Casimir bounds for spins 1/2 on a centred icosahedron

All 13 sites have spin s = 1/2. H = Σ J Sᵢ·Sⱼ over 42 bonds:
J = 2 on 1–13, 2–13, 3–13, 4–13, 5–13, 6–13, 7–13, 8–13, 9–13, 10–13, 11–13, 12–13
J = 1 on the path 1–2–…–12, 1–3, 1–6, 1–10, 1–12, 2–4, 2–9, 2–10, 3–5, 3–6, 4–8, 4–9, 5–7, 5–8, 6–12, 7–11, 7–12, 8–11, 9–11, 10–12
Bound E₀, the lowest of its 8192 energies, by splitting H into solvable pieces.

Bounds are rounded outwards (lower ones down, upper ones up). Gaps, the slack and its shares come from the printed numbers.

If H is a sum of pieces, E₀ is at least the sum of their lowest eigenvalues. S(A) sums the spins on the sites A, so S(A)² = Σ s(s+1) + 2Σ Sᵢ·Sⱼ. Two such spins of sizes a and b, coupled to c (written a ⊗ b → c), have S(A)·S(B) = [c(c+1) − a(a+1) − b(b+1)]/2. Images are under the 120 symmetries generated by (1 2)(4 6)(7 8)(9 12), (3 10)(4 9)(5 11)(6 12) and (2 3)(5 9)(6 10)(7 11).

Minimizing each bond, E₀ ≥ −30×(1/2)×(1/2 + 1) − 12×2×(1/2)×(1/2 + 1) = −40.5. That would need S₁₃·S(1…12) = −12×0.75 = −9, below its minimum −3.5.

A star is a site with some of its neighbours. A linear program shares the couplings among stars:
  1.5 S₁₃·S(1…12) ≥ −1.5×(1/2)×(6 + 1) = −5.25
  0.5 S₁·S(2,3,6,10,12,13) ≥ −0.5×(1/2)×(3 + 1) = −1 [12 images]
Pairs in several pieces get their full J: 2×0.5 = 1 on 1–2; 1.5 + 0.5 = 2 on 1–13 (and pairs equivalent by symmetry). So E₀ ≥ −5.25 − 12×1 = −17.25. No weights do better: ⟨Sᵢ·Sⱼ⟩ = −41/120 on 1–2; −7/24 on 1–13 (and images) obeys all such inequalities at this energy. But it makes S(1,2,3,13)² = 3 + 2×(−3×41/120 − 3×7/24) = −0.8, below its minimum 0.

Adding triangles and tetrahedra:
  0.2 S(1,2,3,13)² ≥ 0 [20 images]
  0.05 S(1,2,3)² ≥ 0.05×(1/2)×(3/2) = 0.0375 [20 images]
Pairs in several pieces get their full J: 2×0.4 + 2×0.1 = 1 on 1–2; 5×0.4 = 2 on 1–13 (and pairs equivalent by symmetry). Subtract the squares' s(s+1) terms, 19×0.75 = 14.25. So E₀ ≥ 20×0.0375 − 14.25 = −13.5. Bicliques such as S(1,13)·S(2,3,6,10,12) gain nothing.

S(A)², S(B)² and S(A)·S(B) commute, so mixed pieces are solvable too, bonded or not:
  (159/100) S₁₃·S(1…12) + (1/5) S(1…12)² is least at 1/2 ⊗ 1 → 1/2: (159/100)×(−1) + (1/5)×2 = −119/100
  (4/25) S₁·S(2,3,6,10,12,13) + (1/50) S(2,3,6,10,12,13)² is least at 1/2 ⊗ 2 → 3/2: (4/25)×(−3/2) + (1/50)×6 = −3/25 [12 images]
  −(3/100) S₁·S(4,5,7,9,13) + (1/200) S(4,5,7,9,13)² is least at 1/2 ⊗ 3/2 → 2: −(3/100)×(3/4) + (1/200)×(15/4) = −3/800 [60 images]
  −(1/25) S(1,2,3)·S(5,7,8) + (3/200) S(1,2,3)² + (3/200) S(5,7,8)² is least at 1/2 ⊗ 1/2 → 1: −(1/25)×(1/4) + (3/200)×(3/4) + (3/200)×(3/4) = 1/80 [30 images]
  −(3/50) S₁·S₄ ≥ −(3/50)×(1/2)×(1/2) = −3/200 [30 images]
Pairs in several pieces get their full J: 2/5 + 2×4/25 + 2×1/25 + 6×3/100 + 6×1/100 − 1/25 = 1 on 1–2; 2/5 + 2×1/25 + 6×1/100 − 8×3/100 − 6×1/25 − 3/50 = 0 on 1–4; 2/5 − 10×1/25 = 0 on 1–8; 159/100 + 4/25 + 5×1/25 + 20×1/100 − 5×3/100 = 2 on 1–13 (and pairs equivalent by symmetry). Subtract the squares' s(s+1) terms, (201/25)×(3/4) = 603/100. So E₀ ≥ −119/100 − 12×3/25 − 60×3/800 + 30×1/80 − 30×3/200 − 603/100 = −224/25.

Any state's mean energy bounds E₀ from above. A collinear state with 2, 3, 4, 6, 7, 8, 10, 11 down frustrates 16 bonds and gives −8×0.5 − 18×0.25 + 12×0.25 + 4×0.5 = −3.5. In a coupled state Sᵢ acts as gᵢS(A) (projection theorem), with g = 1 at first. Joining A to B adds the energy K times the product S(A)·S(B), where K = Σ J gᵢgⱼ over the bonds between them:
  Align S(1,5,7) to 3/2: g = 1/3, inner bonds 1×0.25 = 0.25.
  Align S(3,8) to 1: g = 1/2.
  Align S(9,12) to 1: g = 1/2.
  S(9,12) with S₁₁, 1 ⊗ 1/2 → 1/2: product (0.75 − 2 − 0.75)/2 = −1, K = 2×1×(1/2) = 1, energy −1; g scales by (2 − 1)/0.75 = 4/3 and −1/3.
  S₂ with S(9,11,12), 1/2 ⊗ 1/2 → 1: product (2 − 0.75 − 0.75)/2 = 0.25, K = 1×(2/3) = 2/3, energy 1/6; g scales by 1/2 and 1/2.
  S(2,9,11,12) with S₁₀, 1 ⊗ 1/2 → 1/2: product (0.75 − 2 − 0.75)/2 = −1, K = 1×(1/2) + 2×1×(1/3) + 1×(−1/6) = 1, energy −1; g scales by (2 − 1)/0.75 = 4/3 and −1/3.
  S(3,8) with S₄, 1 ⊗ 1/2 → 1/2: product (0.75 − 2 − 0.75)/2 = −1, K = 2×1×(1/2) = 1, energy −1; g scales by (2 − 1)/0.75 = 4/3 and −1/3.
  S(3,4,8) with S₆, 1/2 ⊗ 1/2 → 1: product (2 − 0.75 − 0.75)/2 = 0.25, K = 1×(2/3) = 2/3, energy 1/6; g scales by 1/2 and 1/2.
  S(1,5,7) with S(3,4,6,8), 3/2 ⊗ 1 → 1/2: product (0.75 − 3.75 − 2)/2 = −2.5, K = 4×1×(1/3)×(1/3) + 3×1×(1/3)×(1/2) + 1×(−1/6)×(1/3) = 8/9, energy −20/9; g scales by (3.75 − 2.5)/0.75 = 5/3 and −2/3.
  S(1,3…8) with S(2,9,10,11,12), 1/2 ⊗ 1/2 → 1: product (2 − 0.75 − 0.75)/2 = 0.25, K = 1/3, energy 1/12; g scales by 1/2 and 1/2.
  S(1…12) with S₁₃, 1 ⊗ 1/2 → 1/2: product (0.75 − 2 − 0.75)/2 = −1, K = 3×2×(5/18) + 2×(1/3) + 3×2×(−1/9) + 2×(1/18) + 2×2×(−1/6) + 2×2×(2/9) = 2, energy −2.
So E₀ ≤ 0.25 − 3×1 + 2×1/6 − 20/9 + 1/12 − 2 = −59/9, with S = 1/2.

method | certified E₀ | relative gap to −7.2880
42 bonds | ≥ −40.5000 | 456%
+ 4767 stars | ≥ −17.2500 | 137%
+ 70 triangles and tetrahedra | ≥ −13.5000 | 85%
+ 402 bicliques | ≥ −13.5000 | 85%
133 pieces as above | ≥ −8.9600 | 23%
best mixed pieces found on pairs, ≤ 6 connected sites, stars or bicliques (<0.1 s) | ≥ −8.7845 | 21%
SDP, ⟨O†O⟩ ≥ 0 for O linear in the spins (4 moments, <0.1 s) | ≥ −12.5499 | 72%
SDP, O quadratic (37 moments, 0.1 s) | ≥ −7.8079 | 7.1%
collinear | ≤ −3.5000 | 52%
coupled | ≤ −6.5555 | 10%
diagonalization (blocks ≤ 572, 0.3 s) | −7.2881 to −7.2880 | 0

Uncertified ⟨Sᵢ·Sⱼ⟩, averaged over images, in one of the degenerate ground states (coupled state in brackets): −0.176 (−0.152) on 1–2, −0.083 (−0.083) on 1–13. The last split's slack, −7.288 + 8.96 = 1.672, divides among its pieces by how far their means in that state (from unrounded correlations) exceed their minima:
piece | mean | minimum | share with images
−0.04 S(1,2,3)·S(5,7,8) + 0.015 S(1,2,3)² + 0.015 S(5,7,8)² | 0.0326 | 0.0125 | 36%
−0.03 S₁·S(4,5,7,9,13) + 0.005 S(4,5,7,9,13)² | 0.0050 | −3/800 | 31%
−0.06 S₁·S₄ | −0.0051 | −0.015 | 18%
0.16 S₁·S(2,3,6,10,12,13) + 0.02 S(2,3,6,10,12,13)² | −0.099 | −0.12 | 15%
1.59 S₁₃·S(1…12) + 0.2 S(1…12)² | −1.19 | −1.19 | 0%

Diagonalization finds S = 1/2 for the ground state. It puts other total spins, led by 3/2, above −6.9199, so at least 0.3681 higher.